Effective mass along ∇x from the ground state's density, in a tetragonal lattice with space group P4̄2₁c

In the infinite continuum, H = −∇² + (∇²√ρ)/√ρ has ground state √ρ, where

ρ = 1 − 0.2 C₁ − 0.2 C₂ − 0.7 C₃
C₁ = cos x cos z + cos y cos z
C₂ = cos x sin 2z − cos y sin 2z
C₃ = sin x sin y sin 2z

The coordinates are the phases of the reciprocal basis vectors, in which ∇² = ∂x² + ∂y² + 0.75∂z². For small k along ∇x the lowest band is φ|k|². Bound φ = m/m*, which is also a mean-field condensate's superfluid fraction at this density.

Bounds and percentage ranges are rounded outwards (lower limits down, upper ones up). Percentages come from the printed numbers.

For periodic u, the state √ρ exp(iκ(x + u)) has energy κ²J, where J = ⟨ρ|∇(x + u)|²⟩ is a mean over the cell. The best u is exact to order κ², so φ = min J. Subdividing the cell proves 0.21 ≤ ρ ≤ 1.79, so φ ≥ 0.21. By Cauchy–Schwarz, any conserved current also gives a lower bound. A uniform one gives φ ≥ 1/⟨1/ρ⟩ ≥ 0.87, and straight streamlines (Leggett) the mean of each line's harmonic mean, φ ≥ 0.90. At fixed x, ρ averages to 1, so no u(x) improves on φ ≤ 1.

Any u has a residual r = ∇·ρ∇(x + u), and correcting it would lower J by exactly ⟨r (−∇·ρ∇)⁻¹ r⟩. Replacing ρ there by its extremes puts the minimum between J − R/0.21 and J − R/1.79, where R = ⟨r (−∇²)⁻¹ r⟩. These 27 waves are needed, with −∇²f = tf:

wave | t | mean square
f₁ = sin x cos z | 1.75 | 1/4
f₂ = sin x sin 2z | 4 | 1/4
f₃ = cos x sin y sin 2z | 5 | 1/8
f₄ = sin y | 1 | 1/2
f₅ = sin y sin z | 1.75 | 1/4
f₆ = sin x cos y | 2 | 1/4
f₇ = sin x cos y sin z | 2.75 | 1/8
f₈ = sin 2x | 4 | 1/2
f₉ = sin 2x sin z | 4.75 | 1/4
f₁₀ = cos 2x sin y | 5 | 1/4
f₁₁ = cos x sin 2y | 5 | 1/4
f₁₂ = sin x cos y cos 2z | 5 | 1/8
f₁₃ = cos 2x sin y sin z | 5.75 | 1/8
f₁₄ = cos x sin 2y sin z | 5.75 | 1/8
f₁₅ = sin 2x cos 2z | 7 | 1/4
f₁₆ = sin y sin 3z | 7.75 | 1/4
f₁₇ = sin 2x cos 2y | 8 | 1/4
f₁₈ = sin x cos y sin 3z | 8.75 | 1/8
f₁₉ = sin 2x sin 3z | 10.75 | 1/4
f₂₀ = cos 2x sin y sin 3z | 11.75 | 1/8
f₂₁ = cos x sin 2y sin 3z | 11.75 | 1/8
f₂₂ = sin y cos 4z | 13 | 1/4
f₂₃ = sin x cos y cos 4z | 14 | 1/8
f₂₄ = sin 2x cos 4z | 16 | 1/4
f₂₅ = cos 2x sin y cos 4z | 17 | 1/8
f₂₆ = cos x sin 2y cos 4z | 17 | 1/8
f₂₇ = sin 2x cos 2y cos 4z | 20 | 1/8

∇x·∇C₁ = −f₁, ∇x·∇C₂ = −f₂ and ∇x·∇C₃ = f₃. So u = 0 has r = 0.2 f₁ + 0.2 f₂ − 0.7 f₃ and R = 0.2²×(1/4)/1.75 + 0.2²×(1/4)/4 + 0.7²×(1/8)/5 ≈ 0.020464, giving 0.902 ≤ φ ≤ 0.989. Next vary u in f₁, f₂ and f₃.

−∇·(C₁∇f₁) = (1/2) f₆ + (1/2) f₈ + (5/4) f₁₂ + (7/8) f₁₅
−∇·(C₂∇f₁) = −(1/8) f₇ + (5/16) f₉ − (13/8) f₁₈ + (17/16) f₁₉
−∇·(C₃∇f₁) = −(3/16) f₅ − (5/16) f₁₃ + (9/16) f₁₆ − (17/16) f₂₀
−∇·(C₁∇f₂) = (5/4) f₇ + (7/8) f₉ + (11/4) f₁₈ + (13/8) f₁₉
−∇·(C₂∇f₂) = −(1/2) f₆ + (1/2) f₈ + (7/2) f₂₃ − 2 f₂₄
−∇·(C₃∇f₂) = −(1/2) f₁₀ − (3/2) f₂₂ + 2 f₂₅
−∇·(C₁∇f₃) = (5/8) f₅ + (9/8) f₁₃ + (9/8) f₁₄ + (11/8) f₁₆ + (15/8) f₂₀ + (15/8) f₂₁
−∇·(C₂∇f₃) = (1/4) f₄ + (3/4) f₁₀ − (3/4) f₁₁ − (7/4) f₂₂ − (9/4) f₂₅ + (9/4) f₂₆
−∇·(C₃∇f₃) = (1/4) f₈ − (1/2) f₁₇ − f₂₄ + (5/4) f₂₇

With coefficients c₁, c₂ and c₃, J = 1 − 0.1 c₁ − 0.1 c₂ + 0.175 c₃ + 0.4375 c₁² + c₂² + 0.625 c₃². Near its minimum, u = 0.11 f₁ + 0.05 f₂ − 0.14 f₃ has J ≈ 0.97954 and
r = 0.0075 f₁ − 0.007 f₄ − 0.0319375 f₅ + 0.006 f₆ + 0.00975 f₇ − 0.0085 f₈ + 0.015625 f₉ − 0.0385 f₁₀ + 0.021 f₁₁ + 0.0275 f₁₂ − 0.0555625 f₁₃ − 0.0315 f₁₄ + 0.01925 f₁₅ + 0.0048125 f₁₆ + 0.049 f₁₇ − 0.00825 f₁₈ + 0.039625 f₁₉ − 0.1343125 f₂₀ − 0.0525 f₂₁ − 0.0035 f₂₂ + 0.035 f₂₃ + 0.078 f₂₄ + 0.133 f₂₅ − 0.063 f₂₆ − 0.1225 f₂₇.
Then R ≈ 0.00112 (its largest parts being 17% from f₂₀, 13% from f₅ and 12% from f₂₅), so 0.9742 ≤ φ ≤ 0.9790. The best u has the symmetry of ∇x·∇ρ, and all such waves up to a cutoff give:

symmetrized waves in u | J ≤ | φ ≥ | φ ≤ | width/(1 − φ) | time
15 with t ≤ 5 | 0.9793 | 0.9751 | 0.9788 | 17% | 1 ms
33 with t ≤ 9 | 0.9791 | 0.9757 | 0.9787 | 14% | 1 ms
76 with t ≤ 16 | 0.9786 | 0.9770 | 0.9784 | 6.4% | 6 ms
168 with t ≤ 26.75 | 0.97826 | 0.97804 | 0.97824 | 0.92% | 3 ms
374 with t ≤ 45.75 | 0.978206 | 0.978184 | 0.978204 | 0.092% | 21 ms

So 1.022281 ≤ m*/m ≤ 1.022303. Second order in ρ − 1 gives 1 − 0.020464, which is provably too high, by 6.1% to 6.2% of 1 − φ. Along ∇z, φ lies in [0.9347, 0.9348], so that direction is heavier.

Changing the modulation gives:

ρ | second order | certified φ
1 − 0.1 C₁ − 0.1 C₂ − 0.35 C₃ | 0.9949 | [0.9948, 0.9949]
1 − 0.2 C₂ − 0.7 C₃ | 0.9853 | [0.9845, 0.9846]
1 − 0.2 C₁ − 0.7 C₃ | 0.9820 | [0.9810, 0.9811]
1 − 0.2 C₁ − 0.2 C₂ | 0.9918 | [0.9916, 0.9917]